Nucleation of superconductivity at a surface in a stepped magnetic field

The linearized Ginzburg–Landau operator H = −∂²/∂x² + (−i∂/∂y − A(x))² + V(x) acts in the continuum half-plane, with ∂ψ/∂x = 0 at x = 0. The field B = A′ is 2 for 0 < x < 1.5 and 1 for x > 1.5, and A(0) = 0. V is −0.5 for 0 < x < 1.5, and otherwise 0. Enclose E, the bottom of the spectrum.

Bounds are rounded outwards (lower ones down, upper ones up), and the least values of G and the parabolas' minima are rounded down. Gaps come from the printed numbers.

Here A = 2x and x + 1.5 in turn. For ψ = e^(iky)f(x), the potential for f is (A − k)² + V, with lowest level E(k).

From above, take f = 10 − 3x − x² on 0 < x < 2, and 0 elsewhere.
x | ∫f² | ∫f′² | ∫Af² | ∫A²f²
0 to 1.5 | 6339/80 | 63/2 | 26937/320 | 150921/1120
1.5 to 2 | 439/240 | 127/6 | 2197/384 | 15047/840
The best k is ⟨A⟩ ≈ 1.10896, with energy 0.6497 + 1.8832 − 1.2298 − 0.4887 (the last from V), so E ≤ 0.815.

At k = 1.1, for any continuous F, expanding ∫(f′ + Ff)² ≥ 0 bounds E(k) by the least of G = F′ − F² + (A − 1.1)² + V.
x | F | G | least
0 to 0.25 | 0.6x | 1.31 − 4.4x + 3.64x² | 0.437
0.25 to 0.5 | −0.13 + 1.12x | 1.8131 − 4.1088x + 2.7456x² | 0.445
0.5 to 0.75 | −0.25 + 1.36x | 2.0075 − 3.72x + 2.1504x² | 0.427
0.75 to 1 | −0.28 + 1.4x | 2.0316 − 3.616x + 2.04x² | 0.429
1 to 1.25 | −0.28 + 1.4x | 2.0316 − 3.616x + 2.04x² | 0.455
1.25 to 1.5 | 0.02 + 1.16x | 1.8696 − 4.4464x + 2.6544x² | 0.459
above 1.5 | 0.26 + x | 1.0924 + 0.28x | 1.512
The boundary term has the right sign, as F(0) = 0 ≥ 0, so E(1.1) ≥ 0.427, against an uncertified estimate of 0.671.

Outside −2.5 ≤ k ≤ 5.5, |A − k| ≥ 2.5 for 0 ≤ x ≤ 1.5. Any zero of A − k then has 2.5 magnetic lengths of uniform field on each side. Cut out with Neumann ends, that oscillator starts above 0.98|B|, and the potential is higher everywhere else, so E(k) ≥ 0.98. In between, E(k) − k² is a minimum of functions linear in k, so it's concave and lies above its chords. Fine step potentials bound E(k) at each node:
k | E(k) ≥ | parabola below E back to the last node (rounded) | its minimum
−2.5 | 11.053 | – | –
0.3 | 1.092 | k² − 1.3575k + 1.4093 | 1.092 at 0.3
1 | 0.677 | k² − 1.8929k + 1.5699 | 0.674 at 0.95
1.1 | 0.671 | k² − 2.1600k + 1.8370 | 0.670 at 1.08
1.2 | 0.676 | k² − 2.2500k + 1.9360 | 0.670 at 1.13
1.4 | 0.717 | k² − 2.3950k + 2.1100 | 0.676 at 1.2
2 | 0.975 | k² − 2.9700k + 2.9150 | 0.709 at 1.49
2.8 | 1.167 | k² − 4.5600k + 6.0950 | 0.896 at 2.28
3.7 | 1.059 | k² − 6.6200k + 11.8630 | 0.906 at 3.31
4.6 | 1.004 | k² − 8.3611k + 18.3051 | 0.828 at 4.18
5.5 | 1.000 | k² − 10.1044k + 26.3244 | 0.799 at 5.05
The weakest stretch, 1.1 to 1.2, gives E ≥ 0.670.

Finite elements at k = 1.101 give E ≤ 0.67154. Adding nodes where the bound is weakest, with each E(k) bounded to five places:
nodes | weakest k | lower | gap/max abs(B) | seconds
2 | 2.13 | −11 | 5.8 | 0.5
4 | 0.87 | −0.31 | 0.49 | 0.8
7 | 1.35 | 0.55 | 0.061 | 1
11 | 1.12 | 0.67084 | 3.5e-4 | 2
13 | 1.10 | 0.67135 | 9.5e-5 | 2
With 13 nodes, the parabolas stay above the unrounded upper bound outside [1.08, 1.2], so any minimizing k lies there.

At k = 1.101, ⟨x⟩ ≈ 0.55, ⟨(A − k)²⟩ ≈ 0.596 and E″ ≈ 1.1, and the regions hold 0.9791 and 0.0209 of the state (uncertified). The band dips at least 0.328 below the bulk Landau level 1. The commutator bound H ≥ B + V ≥ 1 is false here, as it omits a boundary term.